Two-sided bounds on the ionization energies of silanol

Silanol, H₄OSi, has the SMILES O[SiH3], whose order numbers its heavy atoms. The conformer taken has these (x, y, z) in Å and their images under x → −x: O1 (0, −0.06, −1.27), Si2 (0, −0.16, 0.38), H on O1 (0, 0.81, −1.67), H on Si2 (−1.21, −0.90, 0.81), H on Si2 (0, 1.21, 0.95). Ĥ is the Coulomb Hamiltonian of 8 electrons (18 more are frozen) in 7 orbitals: 2a″² 9a′² 10a′² 3a″² of Hartree–Fock (RHF) in cc-pVDZ, and the span of their 3 most occupied MP2 natural virtuals. Its rounded integrals define a finite-basis problem, not the continuum one. Energies are in eV, with totals counted from E(RHF) = −366.151 Eh. The Fock levels are 2a″ −14.93 (62% on O1), 9a′ −14.92 (62% on O1), 10a′ −12.82 (59% on H), 3a″ −12.24 (52% on H), 11a′ 13.82 (52% on Si2), 4a″ 21.54 and 12a′ 21.97. Percentages are uncertified weights of orbitals on atoms (all H together) and, below, of vectors in excitations i → a of the RHF determinant (only the largest are listed).

ψ is the lowest of 254 ¹A′ states (in Cs). Bound the vertical ionization energies I₁ ≤ I₂ ≤ …, counted within each symmetry, to ²A″ and ²A′ states of H₄OSi⁺ in the same orbitals, with trial spaces of up to n + 1 holes and n particles (1h, 2h1p, …) and sharp floors under higher levels. Bounds are rounded outwards. Widths are taken from the printed bounds; other table entries, intermediate steps and diagnostics use unrounded values.

As exceptions, the intervals for I + ε and comparisons between bounds come from the printed numbers. In the tables, the Ritz value θ₁ is an upper bound, and so is rounded up.

A converged Temple bound fixes ψ's energy at −1.1670. Counted from there, Ritz values θ_j are upper bounds on I_j. Let W be the Gram matrix of their residuals, with W₁₁ = σ₁². Let β_m be level m + 1, rounded down after an untimed diagonalization and proved by a Cholesky factorization, so that I_(m+1) ≥ β_m. If θ_m < β_m, the eigenvalues of the m×m matrix θ_j δ_jk − W_jk/√((β_m − θ_j)(β_m − θ_k)) are lower bounds on I₁ to I_m (Lehmann; Temple for m = 1).

²A″ has 392 states, beginning with 91% 3a″ hole, 90% 2a″ hole, 67% 10a′ 3a″ → 11a′ and 51% 10a′ 3a″ → 11a′, and β₁ = 14.04, β₂ = 28.05 and β₃ = 30.01. The bare 3a″ hole has θ = 12.244 + 1.167, and 37% of its variance is from 2h1p terms; its largest part is 18% 2a″ 9a′ 3a″ → 4a″ 12a′. At 3h2p, θ₁ = 11.602, θ₂ = 14.087, W₁₁ = 3.564, W₂₂ = 3.464 and |W₁₂| = 0.9052. Temple gives I₁ ≥ 11.602 − 3.564/(14.04 − 11.602) ≈ 10.14. For m = 2 the diagonal is 11.602 − 3.564/16.448 = 11.39 and 14.087 − 3.464/13.963 = 13.84, and the coupling 0.9052/√(16.448×13.963) = 0.0597, so I₁ ≥ 11.38 and I₂ ≥ 13.84.
space | size | ms | θ₁ | σ₁ | I₁ ≥ (m = 1) | I₁ ≥ (m = 2) | I₁ ≥ (m = 3) | I₂ without β₁
1h | 2 | 0.4 | 13.42 | 9.02 | −116 | 6.42 | – | [9.46, 16.11]
2h1p | 26 | 0.5 | 12.19 | 5.69 | −5.30 | 9.18 | −217 | [12.21, 14.86]
3h2p | 122 | 1 | 11.61 | 1.89 | 10.14 | 11.38 | 10.47 | [13.84, 14.09]
4h3p | 270 | 3 | 11.565 | 0.769 | 11.325 | 11.528 | 11.531 | [14.008, 14.052]
5h4p | 366 | 5 | 11.5588 | 0.158 | 11.5486 | 11.5572 | 11.5573 | [14.0434, 14.0450]
6h5p | 390 | 7 | 11.5586 | 0.0375 | 11.5579 | 11.5584 | 11.5584 | [14.0446, 14.0448]
At 1h, m = 2 is 18 times as tight as Temple.

²A′ has 392 states, beginning with 95% 10a′ hole, 93% 9a′ hole, 68% 3a″² → 11a′ and 50% 2a″ 3a″ → 11a′, and β₁ = 14.15, β₂ = 27.33 and β₃ = 29.86. The bare 10a′ hole has θ = 12.823 + 1.167, and 18% of its variance is from 2h1p terms; its largest part is 21% 2a″ 9a′ 10a′ → 4a″ 12a′. At 3h2p, Temple gives I₁ ≥ 12.532 − 1.704²/(14.15 − 12.532) ≈ 10.73.
space | size | ms | θ₁ | σ₁ | I₁ ≥ (m = 1) | I₁ ≥ (m = 2) | I₁ ≥ (m = 3) | I₂ without β₁
1h | 2 | 0.4 | 13.99 | 8.52 | −440 | 7.80 | – | [9.10, 16.09]
2h1p | 26 | 0.3 | 13.38 | 6.57 | −42.20 | 9.12 | −93.16 | [12.58, 14.88]
3h2p | 122 | 0.9 | 12.54 | 1.70 | 10.73 | 12.33 | 12.34 | [13.92, 14.21]
4h3p | 270 | 3 | 12.509 | 1.04 | 11.847 | 12.434 | 12.445 | [14.122, 14.160]
5h4p | 366 | 6 | 12.4981 | 0.147 | 12.4849 | 12.4965 | 12.4967 | [14.1516, 14.1536]
6h5p | 390 | 6 | 12.4979 | 0.0681 | 12.4950 | 12.4975 | 12.4976 | [14.1531, 14.1534]
At 1h, m = 2 is 73 times as tight as Temple.

The best bounds, including those from β, compare with Koopmans' theorem (ε is the Fock level, as rounded) as follows, for the distinct tabulated levels enclosed to within 2 eV:
state | largest part | I | width/I | Koopmans' −ε | I + ε
1 ²A″ | 91% 3a″ hole | [11.5584, 11.5586] | 0.0017% | 12.24 | [−0.6816, −0.6814]
1 ²A′ | 95% 10a′ hole | [12.4976, 12.4979] | 0.0024% | 12.82 | [−0.3224, −0.3221]
2 ²A″ | 90% 2a″ hole | [14.0446, 14.0448] | 0.0014% | 14.93 | [−0.8854, −0.8852]
2 ²A′ | 93% 9a′ hole | [14.1531, 14.1534] | 0.0021% | 14.92 | [−0.7669, −0.7666]

So 2 ²A″ lies at least 0.1083 eV below 2 ²A′, against Koopmans' order.